O(4) quantum rotors on the chain with third neighbours

Each site of the infinite chain with third neighbours (short bonds join i to i + 1, and long bonds i to i + 3) has a unit vector n with 4 components, whose squared angular momentum L² has levels l(l + 2). A site has 2 short bonds and 2 long bonds.
H = ½ Σ L_i² − 12 Σ_short n_i·n_j − 6 Σ_long n_i·n_j.
Bound the ground-state energy per site, e.

Bounds are rounded outwards (lower ones down, upper ones up). Gaps come from the printed bounds.

Write the coupling as −18n·γn, where the matrix γ has 1/3 on short bonds and 1/6 on long bonds. Then −1 ≤ γ ≤ 1, and dropping L² gives e ≥ −18. Next give each bond the share |γ_ij| of its ends' kinetic energy. Its ground state is rotation invariant, and there it is |γ_ij| times the pendulum L² − 36 cos θ, with cos θ = n_i·n_j, which is tridiagonal on the zonal harmonics C_l, since cos θ C_l = ((l + 2)C_(l+1) + l C_(l−1))/(2l + 2). Its off-diagonal entries are negative, so putting any positive numbers in place of the C_l bounds it by the least ratio of a row's value to its C_l. Successive ratios C_l/C_(l−1) = 0.683, 0.534, 0.422, 0.338, 0.274, 0.228, 0.234, 1, 1, … give at least −24.6. The shares add up to ½ per site, so e ≥ −12.300.

Completing a square gives L_i² ≥ div F_i − F_i² for any tangent field F_i. For a matrix B = b(γ), let F_i be the part of (Bn)_i tangent to the sphere, and s = n_i·(Bn)_i. Then L_i² ≥ 3(B_ii − s) + s² − (Bn)_i², and s² − 3s ≥ −9/4. What is left of H is a quadratic form in unit vectors, which its extreme eigenvalue bounds, so
e ≥ (3/2) tr b − 9/8 − ½ max(b² + 36γ),
with the trace taken per site and the maximum over −1 ≤ γ ≤ 1. Closed walks, with steps u = 1/3 and v = 1/6, give tr γ² = 2u² + 2v² = 5/18, tr γ⁴ = 6u⁴ + 8u³v + 24u²v² + 6v⁴ = 131/648 and tr γ⁶ = 20u⁶ + 60u⁵v + 180u⁴v² + 120u³v³ + 180u²v⁴ + 20v⁶ ≈ 0.167, while tr γ = tr γ³ = tr γ⁵ = 0.
b = 4.66 − 3.86γ has tr b = 4.66 and b² + 36γ = 21.7156 + 0.0248γ + 14.8996γ² ≤ 36.64, so e ≥ −12.455.
b = 5.91 − 3.69γ − 1.85γ² has tr b ≈ 5.39611 and b² + 36γ = 34.9281 − 7.6158γ − 8.2509γ² + 13.653γ³ + 3.4225γ⁴ ≤ 36.137, so e ≥ −11.100.
b = 6 − 3γ − 1.64γ² − 1.12γ³ has tr b ≈ 5.54444 and b² + 36γ = 36 − 10.68γ² − 3.6γ³ + 9.4096γ⁴ + 3.6736γ⁵ + 1.2544γ⁶ ≤ 36.058, so e ≥ −10.838.
The spherical model's b = √(36 − 36γ) has tr b ≥ 5.6726 by Gauss quadrature, so e ≥ −10.617, which is the spin-wave energy less 9/8.

From above, independent rotors with |ψ|² = exp(κ cos θ) have ⟨cos θ⟩ = m(κ) = I₂(κ)/I₁(κ) and energy (3/8)κm − 18m². At κ = 11, m = 0.86706 and e ≤ −9.955. If |ψ|² is the distribution of the directions of correlated Gaussian vectors, the bound is only −8.759.

The table collects the lower bounds, by the degree of b. Gaps to −9.955 are relative to the best trial state's zero-point energy, −9.955 + 18 = 8.045.
method | e ≥ | gap | seconds
single bonds | −12.300 | 29% | –
degree 1 | −12.455 | 31% | 0.004
degree 2 | −11.100 | 14% | 0.005
degree 3 | −10.838 | 11% | 0.007
degree 5 | −10.720 | 9.5% | 0.01
degree 8 | −10.658 | 8.7% | 0.06
square root | −10.617 | 8.2% | 0.1
So −10.617 ≤ e ≤ −9.955. Second-order perturbation theory gives −(144 + 36)/12 ≈ −15.000, below the proved floor. Spin waves give −18 + 3/2 × 5.673 ≈ −9.49, above a trial state.

With N components, the coupling scaled as N(N − 1), and the better lower bound's gap relative to the size of the upper bound:
N | factor | e ≥ (bonds) | e ≥ (square root) | e ≤ | state | gap
2 | 1/6 | −2.169 | −1.968 | −1.835 | product | 7.2%
3 | 1/2 | −6.26 | −5.49 | −5.14 | product | 6.8%
5 | 5/3 | −20.31 | −17.36 | −16.28 | product | 6.6%
9 | 6 | −71.88 | −60.42 | −56.77 | product | 6.4%
16 | 20 | −237.58 | −197.86 | −189.34 | Gaussian | 4.5%
32 | 248/3 | −976.20 | −808.70 | −791.23 | Gaussian | 2.2%